Combining N-representability conditions on a budget: 10 electrons in 8 orbitals of the molecule O=CC1=NC=C1 with its O–C2 bond stretched to 1.60 Å

The molecule C₄H₃NO (SMILES O=CC1=NC=C1, with its heavy atoms numbered from the left), with its O–C2 bond stretched from 1.20 to 1.60 Å. It lies in the xy plane. Bond lengths in Å: C5–C6 1.33. We keep 10 electrons in 8 localized RHF/6-31G orbitals, and freeze the other 32. Filled in the mean field: 1 = s(O), 2 = σ(O–C2), 3 = p(O), 4 = πz(O–C2), 5 = πz(C5–C6). Empty: 6 = πz*(O–C2), 7 = σ*(O–C2), 8 = πz*(C5–C6).

H = Σ h_pq E_pq + ½ Σ (pq|rs)(E_pq E_rs − δ_qr E_ps), where E_pq = a_p†a_q + b_p†b_q, and a and b annihilate up and down electrons. Our bounds are for this finite model, defined by these rounded integrals, with h_pq = h_qp, (pq|rs) = (qp|rs) = (rs|pq) and all others zero. Repulsion integrals under 8 were replaced by their mean field. All energies are in millihartree.
h11 = −5605, h22 = −4730, h33 = −5030, h44 = −4575, h55 = −1999, h66 = −3336, h77 = −4307, h88 = −1719, h12 = −398, h17 = −97, h23 = 2, h27 = −894, h45 = 24, h46 = −826, h48 = −78, h56 = −145, h58 = 127, h68 = −51
(11|11) = 825, (11|22) = 521, (11|33) = 741, (11|44) = 630, (11|55) = 128, (11|66) = 380, (11|77) = 590, (11|88) = 130, (22|22) = 661, (22|33) = 538, (22|44) = 513, (22|55) = 151, (22|66) = 476, (22|77) = 633, (22|88) = 151, (33|33) = 762, (33|44) = 593, (33|55) = 133, (33|66) = 379, (33|77) = 582, (33|88) = 135, (44|44) = 576, (44|55) = 141, (44|66) = 409, (44|77) = 539, (44|88) = 142, (55|55) = 453, (55|66) = 172, (55|77) = 148, (55|88) = 468, (66|66) = 509, (66|77) = 477, (66|88) = 171, (77|77) = 655, (77|88) = 148, (88|88) = 504
(12|12) = 45, (13|13) = 142, (14|14) = 108, (16|16) = 35, (17|17) = 78, (23|23) = 31, (24|24) = 37, (26|26) = 26, (27|27) = 192, (34|34) = 29, (36|36) = 9, (37|37) = 27, (46|46) = 121, (47|47) = 25, (58|58) = 145, (67|67) = 30
(11|12) = −10, (11|17) = −51, (11|27) = 201, (11|46) = 197, (11|48) = 16, (11|56) = 17, (11|58) = −15, (11|68) = 11, (22|12) = 52, (22|17) = 73, (22|27) = 20, (22|45) = −11, (22|46) = 35, (22|48) = 10, (22|56) = 31, (22|58) = −17, (33|12) = 35, (33|17) = 11, (33|27) = 180, (33|46) = 166, (33|48) = 14, (33|56) = 18, (33|58) = −16, (33|68) = 10, (44|12) = 30, (44|17) = 19, (44|27) = 116, (44|46) = 131, (44|48) = 13, (44|56) = 22, (44|58) = −15, (44|68) = 9, (55|27) = −14, (55|45) = 11, (55|46) = −17, (55|48) = −8, (55|56) = −30, (66|12) = 11, (66|17) = 40, (66|27) = −59, (66|45) = −14, (66|46) = −41, (66|56) = 35, (66|58) = −14, (77|12) = 37, (77|17) = 52, (77|27) = 64, (77|45) = −9, (77|46) = 65, (77|48) = 11, (77|56) = 30, (77|58) = −16, (77|68) = 8, (88|13) = −8, (88|27) = −13, (88|45) = 12, (88|46) = −16, (88|48) = −9, (88|56) = −32
(12|17) = 55, (12|27) = 24, (12|46) = 9, (13|23) = 32, (13|37) = 20, (14|16) = 60, (14|24) = 28, (14|47) = 14, (14|67) = 11, (16|24) = 17, (16|67) = 10, (17|27) = −9, (17|46) = −16, (23|37) = 24, (24|26) = −9, (24|47) = 12, (24|67) = 28, (26|47) = 18, (26|67) = −18, (27|46) = 122, (27|56) = −9, (34|36) = 15, (58|68) = −17

What is the best lower bound on the energy E of the lowest singlet that we can find, if the conditions that we add to P, Q and G may cost 2500 in all? The variational 2-RDM (two-electron reduced density matrix) lower bound, or bootstrap, is a semidefinite program. Its unknowns are the one- and two-body moments (expectation values), and it minimizes ⟨H⟩ under conditions that the true state meets. The moments that it finds, the minimizer, need not be those of any state. They can be taken real, and averaged over spin rotations and the changes of orbitals' signs that leave H unchanged. We start with the sum rules ⟨N⟩ = 10, ⟨E_pq N⟩ = 10⟨E_pq⟩ and ⟨S²⟩ = 0, and with ⟨O†O⟩ ≥ 0 for every O that removes two electrons (the P condition), adds two (Q) or moves one (G).

For orbital 1, say, α1 = a1†a1, β1 = b1†b1, α1′ = 1 − α1, n1 = E11, m1 = 2 − n1, S1 is its spin, and s1 and d1 project on single and double occupation. A configuration lists the number of electrons in each orbital. The upper bound comes from a trial state, here the lowest singlet eigenvector, at −25161.000. Its main configurations, with their weights rounded down, are 22222000 81.6%, 22212100 4.4%, 22220002 3.9%, 21212110 3.5%, 22202200 3.1%, 20222020 1.1%. Numbers are computed in floating point unless they are called proved. Proved bounds are rounded outwards. Unproved energies and gains can be off by 1 in their last digit, as we round them so that they add up. Working uses the printed numbers, an expectation value given without working uses the unrounded moments, and a 0 may be a small number rounded.

P, Q and G give −25168.457, which leaves a gap of 7.457. We show a few of the moments, rounded, in units of 10⁻⁴. We mostly pick ones that differ a lot from the trial state's, or that a test below depends on.
moment | meaning | trial state | minimizer
d7 | σ*(O–C2) doubly occupied | 170 | 209
m4m5 | holes in πz(O–C2) times holes in πz(C5–C6) | 155 | 1298
m5n6 | holes in πz(C5–C6) times electrons in πz*(O–C2) | 156 | 1281
S4·S7 | spin correlation of πz(O–C2) and σ*(O–C2) | 91 | 140
S4·S8 | spin correlation of πz(O–C2) and πz*(C5–C6) | 0 | −50
S5·S6 | spin correlation of πz(C5–C6) and πz*(O–C2) | −2 | −49
E72E64 | electrons from σ(O–C2) to σ*(O–C2) and from πz(O–C2) to πz*(O–C2) | −3236 | −3596
Against the trial state, the minimizer changes the terms of H that move no electrons by +14.75. Among the others, it saves most on moving two electrons from σ(O–C2) and πz(O–C2) to πz*(O–C2) and σ*(O–C2) (−8.93), then a pair from σ(O–C2) to σ*(O–C2) (−3.86), then an electron from σ(O–C2) to σ*(O–C2) (−3.31).
With K = n6 + n7 + n8 electrons excited, ⟨K(K − 1)⟩/⟨K⟩ would be 1 for double excitations alone. It is 1.04 in the trial state and 2.21 in the minimizer, whose excitations come in larger bunches.

Erdahl's T1 condition is ⟨O†O + OO†⟩ ≥ 0 for any sum O of products of three annihilators. The three-body terms cancel. T2 is like T1, but for products of a creator followed by two annihilators. The negative eigenvalues of the whole T1 matrix, over spin orbitals, add up to −4276 in those units, with most weight on products of the orbitals 567 (10%), 248 (9%), 568 (6%) and 566 (5%). Those of T2 add up to −23544, led by 4†56 (4%), 6†48 (4%), 8†57 (3%) and 6†46 (2%).

To find the numbered tests, we scan thousands of simple inequalities at the minimizer, and pick a few that it breaks, favouring short ones with a large estimated gain.

(1) W = 3 S2·S7 − 5 S4·S7 vanishes unless σ*(O–C2) has an unpaired electron. If only orbital 2 has one too, W ≥ −9/4, and if only 4 has, W ≥ −5/4. If both have, W is −½ in the quartet and −3 or 4 in the doublets. So W ≥ −3 s7.
⟨3 s7 + 3 S2·S7 − 5 S4·S7⟩ = 3(482) + 3(−308) − 5(140) = −178, which is impossible. The trial state gives 121.

(2) X = β5′ + α6 − α5′ takes integer values, so X(X − 1) ≥ 0.
⟨½X(X − 1)⟩ = ⟨α5′ − α5′β5′ − α5′α6 + β5′α6⟩ = 483 − 476 − 337 + 304 = −26, which is impossible. The trial state gives 1.7.

(3) The spin of πz(O–C2) can couple to σ*(O–C2) only while that holds one electron, and S4·S7 is −¾ in a singlet and ¼ in a triplet. So S4·S7 ≤ ¼ s7.
⟨¼ s7 − S4·S7⟩ = ¼(482) − 140 = −19.5, which is impossible. The trial state gives 24.4.

(4) The spin of πz*(C5–C6) can't pair fully with πz(O–C2) and πz*(O–C2) at once. They have spin j ≤ 1, and its product with a spin ½ is at least −(j + 1)/2. So S8·(S4 + S6) ≥ −s8.
⟨s8 + S4·S8 + S6·S8⟩ = 20 + (−50) + 6 = −24, which is impossible. The trial state gives 0.2.

Braces limit O to some orbitals. Three sets in braces give the orbitals for each of O's three factors. We can ask that a few orbitals have a positive reduced density matrix, with only the electron numbers and spins that the other orbitals can complete. Its higher moments are new unknowns, shared with any other condition on those orbitals.
A condition's cost is its number of Lagrange multipliers: one for an equation or inequality, and r(r + 1)/2 for each spin block with r rows, which makes 6304 for P, Q and G. Its least eigenvalue is that of its matrix at the current minimizer, in the moments' units, with a row for each distinct product of operators. Its gain is the rise in the bound when we add it and solve again. A density matrix has a row for each allowed state. Higher moments are chosen to make the least eigenvalue as large as possible, even where kept conditions share them.
These are the candidates, each tried on its own. Some come from the tests. The others are of types drawn at random, with any orbitals picked from many choices for a large estimated gain, at this minimizer or at the one with another candidate added.
condition | cost | least eigenvalue | gain
(a) T2 on {5,6}†{8}{4,5} | 46 | −32 | 0.250
(b) density matrix of {4,6,8} | 105 | −13 | 0.365
(c) (1) for every choice of orbitals | 336 | – | 0.363
(d) T2 on {4,6,7} | 423 | −64 | 0.308
(e) T2 on {4,6,7}†{2,7}{2,4,6,7} | 786 | −89 | 1.029
(f) T2 on {2,6,7}†{4,6}{2,4,6,7} | 786 | −87 | 1.108
(g) T1 on {1,2,4,6,7} | 875 | −81 | 1.561
(h) density matrix of {5,6,7,8} | 902 | −12 | 1.004

Do the gains add? We try some pairs.
conditions | cost | sum of their gains | gain together
(a) and (b) | 151 | 0.615 | 0.554
(a) and (c) | 382 | 0.613 | 0.506
(a) and (e) | 832 | 1.279 | 1.268
(b) and (d) | 528 | 0.673 | 0.612
(b) and (f) | 891 | 1.473 | 1.442
(b) and (g) | 980 | 1.926 | 1.880
(c) and (f) | 1122 | 1.471 | 1.433
(c) and (g) | 1211 | 1.924 | 1.738
(d) and (e) | 1209 | 1.337 | 1.029
(d) and (g) | 1298 | 1.869 | 1.561
(d) and (h) | 1325 | 1.312 | 1.481
(e) and (f) | 1572 | 2.137 | 1.246
Of these pairs, (e) and (f) overlap most, by 0.891. (d) and (h) help each other most, by 0.169.

These are all the combinations that fit the budget and leave no room for another candidate.
conditions | cost | sum of their gains | gain together
(a), (b), (c), (d), (e) and (f) | 2482 | 3.423 | 1.859
(a), (b), (c), (d) and (g) | 1785 | 2.847 | 2.155
(a), (b), (c), (d) and (h) | 1812 | 2.290 | 1.627
(a), (b), (c), (e) and (g) | 2148 | 3.568 | 2.201
(a), (b), (c), (e) and (h) | 2175 | 3.011 | 2.359
(a), (b), (c), (f) and (g) | 2148 | 3.647 | 2.259
(a), (b), (c), (f) and (h) | 2175 | 3.090 | 2.398
(a), (b), (c), (g) and (h) | 2264 | 3.543 | 2.799
(a), (b), (d), (e) and (g) | 2235 | 3.513 | 2.132
(a), (b), (d), (e) and (h) | 2262 | 2.956 | 2.316
(a), (b), (d), (f) and (g) | 2235 | 3.592 | 2.216
(a), (b), (d), (f) and (h) | 2262 | 3.035 | 2.352
(a), (b), (d), (g) and (h) | 2351 | 3.488 | 2.802
(a), (c), (d), (e) and (g) | 2466 | 3.511 | 2.013
(a), (c), (d), (e) and (h) | 2493 | 2.954 | 2.293
(a), (c), (d), (f) and (g) | 2466 | 3.590 | 2.055
(a), (c), (d), (f) and (h) | 2493 | 3.033 | 2.354
(a), (e), (f) and (g) | 2493 | 3.948 | 1.974
(e), (f) and (h) | 2474 | 3.141 | 2.452
We keep (a), (b), (d), (g) and (h). Adding up the separate gains would have chosen (a), (e), (f) and (g), and lost 0.828.

The gap is now 4.655. What is still wrong with the minimizer?
moment | meaning | trial state | minimizer
m3 | holes in p(O) | 9 | 56
n7 | electrons in σ*(O–C2) | 803 | 892
S2·S5 | spin correlation of σ(O–C2) and πz(C5–C6) | 0 | 13
S4·S5 | spin correlation of πz(O–C2) and πz(C5–C6) | −3 | −20
E72E64 | electrons from σ(O–C2) to σ*(O–C2) and from πz(O–C2) to πz*(O–C2) | −3236 | −3513
Against the trial state, the minimizer changes the terms of H that move no electrons by +10.98. Among the others, it saves most on moving two electrons from σ(O–C2) and πz(O–C2) to πz*(O–C2) and σ*(O–C2) (−6.60), then an electron from σ(O–C2) to σ*(O–C2) (−3.26), then a pair from σ(O–C2) to σ*(O–C2) (−2.45).

The negative eigenvalues of T1 add up to −660, led by 458 (11%), 258 (11%), 568 (9%) and 467 (7%). Those of T2 add up to −3997, led by 6†58 (3%), 2†27 (3%), 4†46 (3%) and 4†27 (2%).

(5) X = α4′ + α5′ − β5′ takes integer values, so X(X − 1) ≥ 0.
⟨½X(X − 1)⟩ = ⟨β5′ + α4′α5′ − α4′β5′ − α5′β5′⟩ = 475 + 26 − 39 − 469 = −7, which is impossible. The trial state gives 1.2.

(6) The spin of σ(O–C2) can couple to πz(C5–C6) only while that holds one electron. So S2·S5 ≤ ¼ s5.
⟨¼ s5 − S2·S5⟩ = ¼(12) − 13 = −10, which is impossible. The trial state gives 1.4.

T2′ extends T2 by letting each of its two squares add its own single annihilators, on any of the same orbitals, to O.
Leaving out each addition in turn would lose 0.000, 0.074, 0.052, 1.235 and 0.718. So T2 on {5,6}†{8}{4,5} could now be dropped. For comparison, P, Q and G would leave 3.750 with all of T1 at a cost of 15792, or 0.909 with all of T2′ at a cost of 164856.

For the conditions that we kept, the Lagrange multipliers write H as a constant plus terms with nonnegative expectation values (a sum-of-squares certificate, too long to print). Rounding them and the trial state, checking in exact arithmetic and rounding the result outwards proves −25165.656 ≤ E ≤ −25160.999.
Evaluating the certificate in the trial state shows where the remaining gap is, rounded so as to add up: 0.135 in P, 0.882 in Q, 3.137 in G, 0.043 in the density matrix of {4,6,8}, 0.033 in T2 on {4,6,7}, 0.339 in T1 on {1,2,4,6,7} and 0.086 in the density matrix of {5,6,7,8}. The other condition has under 0.001.